Temple's bound for H₆⁵⁺ as a piece of the triangular lattice

Nuclei 1–6, each of charge 1, are fixed in the xy plane at (0,1), (1,0), (1,2), (3,2), (4,1) and (5,2), with x in units of 1 and y in units of √3. An electron in ℝ³, at distances r₁, …, r₆ from them, has H = −½Δ − 1/r₁ − … − 1/r₆ in atomic units. We enclose its ground energy E from a trial function's mean ⟨H⟩ and variance σ².

Bounds are rounded outwards (lower ones down, upper ones up), and gaps come from the printed numbers. Each basis's ⟨H⟩ and Eckart's numerator are rounded up, and ρ and Eckart's denominator down.

The point group is Cs, and no two sites are equivalent. The distances, which the sums use unrounded, are
site | to 1 | to 2 | to 3 | to 4 | to 5 | to 6 | others' charge/distance, summed | ⟨H⟩ in its 1s orbital
1 | 0 | 2 | 2 | 3.46 | 4 | 5.29 | 1.73 | −2.17
2 | 2 | 0 | 3.46 | 4 | 3.46 | 5.29 | 1.52 | −1.99
3 | 2 | 3.46 | 0 | 2 | 3.46 | 4 | 1.83 | −2.27
4 | 3.46 | 4 | 2 | 0 | 2 | 2 | 2.04 | −2.45
5 | 4 | 3.46 | 3.46 | 2 | 0 | 2 | 1.83 | −2.27
6 | 5.29 | 5.29 | 4 | 2 | 2 | 0 | 1.63 | −2.07

The ground state has no node, so the group leaves it unchanged, and all trial functions below are invariant too. If ρ is at most the next level of that symmetry, then ⟨(H−E)(H−ρ)⟩ ≥ 0, so E ≥ ⟨H⟩ − σ²/(ρ − ⟨H⟩) once ⟨H⟩ < ρ. Birman–Schwinger with N Sturmian shells on each of the 6 sites and a bounded tail certifies these floors under the first three such levels:
N | lowest | second | third | time
2 | −3.72 | −3.65 | −3.59 | 20 ms
4 | −2.77 | −2.55 | −2.35 | 30 ms
6 | −2.67 | −2.40 | −2.17 | 0.1 s
8 | −2.66 | −2.37 | −2.14 | 0.6 s
10 | −2.648 | −2.361 | −2.131 | 2.5 s
So take ρ = −2.37.

As a first trial function u, add up
e^(−0.15r₁²) + 2e^(−1.2r₁²);
e^(−1.2r₂²);
−e^(−0.15r₃²) + 5e^(−1.2r₃²);
3e^(−0.15r₄²) + 10e^(−1.2r₄²);
e^(−0.15r₅²) + 6e^(−1.2r₅²);
−e^(−0.15r₆²) + 4e^(−1.2r₆²).
With T = −½Δ and V = T − H, normalized u has ⟨T⟩ = 0.628, ⟨V⟩ = 3.162, ‖Tu‖² = 1.409, 2⟨Tu,Vu⟩ = 5.575 and ⟨V²⟩ = 11.297. So ⟨H⟩ is in [−2.534, −2.533] and σ² = ‖Hu‖² − ⟨H⟩² ≈ 1.409 − 5.575 + 11.297 − 6.420, from unrounded integrals, is at most 0.712, which gives E ≥ −2.534 − 0.712/0.163 ≥ −6.91.

Now give each site Gaussians with exponents 0.03×2.5ʲ, j = 0–31 for s, 1–10 for p, 1–6 for d and 2–4 for f, and keep their combinations of that symmetry; the interval integrals take 15 s. Temple uses the Ritz vector, and Lehmann's bound is Temple's maximized over the basis, which grows in j or in angular momentum, whichever gives the smaller σ². The split is the percentage of σ² within 0.1 of a site, from 0.1 to 1, and beyond 1 (uncertified).
basis | size | ⟨H⟩ | σ² ≤ | split | Temple | Lehmann | its gap/(−E)
s, j≤3 | 24 | −2.557 | 0.502 | 33/52/15 | −5.25 | −5.11 | 97%
s, j≤6 | 42 | −2.607 | 0.307 | 71/19/10 | −3.91 | −3.79 | 45%
s, j≤10 | 66 | −2.609 | 0.104 | 47/23/30 | −3.05 | −3.03 | 16%
sp, j≤10 | 186 | −2.640 | 0.0521 | 87/5/8 | −2.84 | −2.83 | 7.2%
sp, j≤15 | 216 | −2.6404 | 0.0111 | 45/20/35 | −2.682 | −2.678 | 1.4%
spd, j≤15 | 324 | −2.6419 | 0.00525 | 92/2/6 | −2.662 | −2.661 | 0.72%
spd, j≤20 | 354 | −2.64199 | 0.000898 | 55/13/32 | −2.6453 | −2.6451 | 0.12%
spd, j≤25 | 384 | −2.64199 | 0.000469 | 14/25/61 | −2.6438 | −2.6435 | 0.057%
spdf, j≤25 | 456 | −2.642056 | 9.39×10⁻⁵ | 58/16/26 | −2.64241 | −2.64237 | 0.012%
spdf, j≤31 | 492 | −2.642056 | 4.74×10⁻⁵ | 17/31/52 | −2.64224 | −2.64220 | 0.0055%
In the last row Temple's bound is 4.74×10⁻⁵/0.272 ≈ 0.00017 under ⟨H⟩, and beats the Sturmian floor −2.648.

Raising the top exponent from 27940 to 2.7×10⁶ divides σ² by 5.8 and lifts Temple's bound by 0.017, while the unrounded ⟨H⟩ moves by 7×10⁻⁹. A missing cusp costs variance in proportion to (charge × ψ)² at the site. The best ψ has |ψ| = 0.13 at {1}, |ψ| = 0.058 at {2}, |ψ| = 0.26 at {3}, |ψ| = 0.49 at {4}, |ψ| = 0.30 at {5} and |ψ| = 0.19 at {6}, which, counting every site, predicts shares of 3%, 1%, 15%, 53%, 20% and 8% (rounded to total 100%); within 0.1 of the sites, the row spd, j≤15 has 3%, 1%, 15%, 53%, 20% and 8% (rounded to total 100%).

Leaving out some of the 492 functions moves the two unrounded bounds as follows:
left out | ⟨H⟩ rises by | Lehmann falls by
j>10 | 6.0×10⁻⁶ | 0.16
exponents up to 0.075 | 1.3×10⁻⁶ | 1.2×10⁻⁵
p | 0.0012 | 0.026
d | 0.0010 | 0.012
f | 6.3×10⁻⁵ | 0.0011
those on {1} | 0.0016 | 0.0019
those on {2} | 0.00039 | 0.0014
those on {3} | 0.0061 | 0.011
those on {4} | 0.024 | 0.19
those on {5} | 0.0094 | 0.023
those on {6} | 0.0035 | 0.011

The second level's floor from N = 2, −3.65, is under E itself and can't serve as ρ. With ρ = −2.55 from N = 4, Temple's last gap would be 0.00051 in place of 0.00017. Lehmann's method with two levels under ρ = −2.14 gives E ≥ −2.64214. Its floor for the second level of this symmetry, with the second Ritz value, puts that level in [−2.35316, −2.35300], which is [0.28889, 0.28914] above E. By Eckart's inequality, at most (⟨H⟩ − E)/(ρ − E) ≤ 8.4×10⁻⁵/0.272 ≤ 0.00031 of the last Ritz vector's squared norm lies outside the true state. Altogether −2.64214 ≤ E ≤ −2.642056.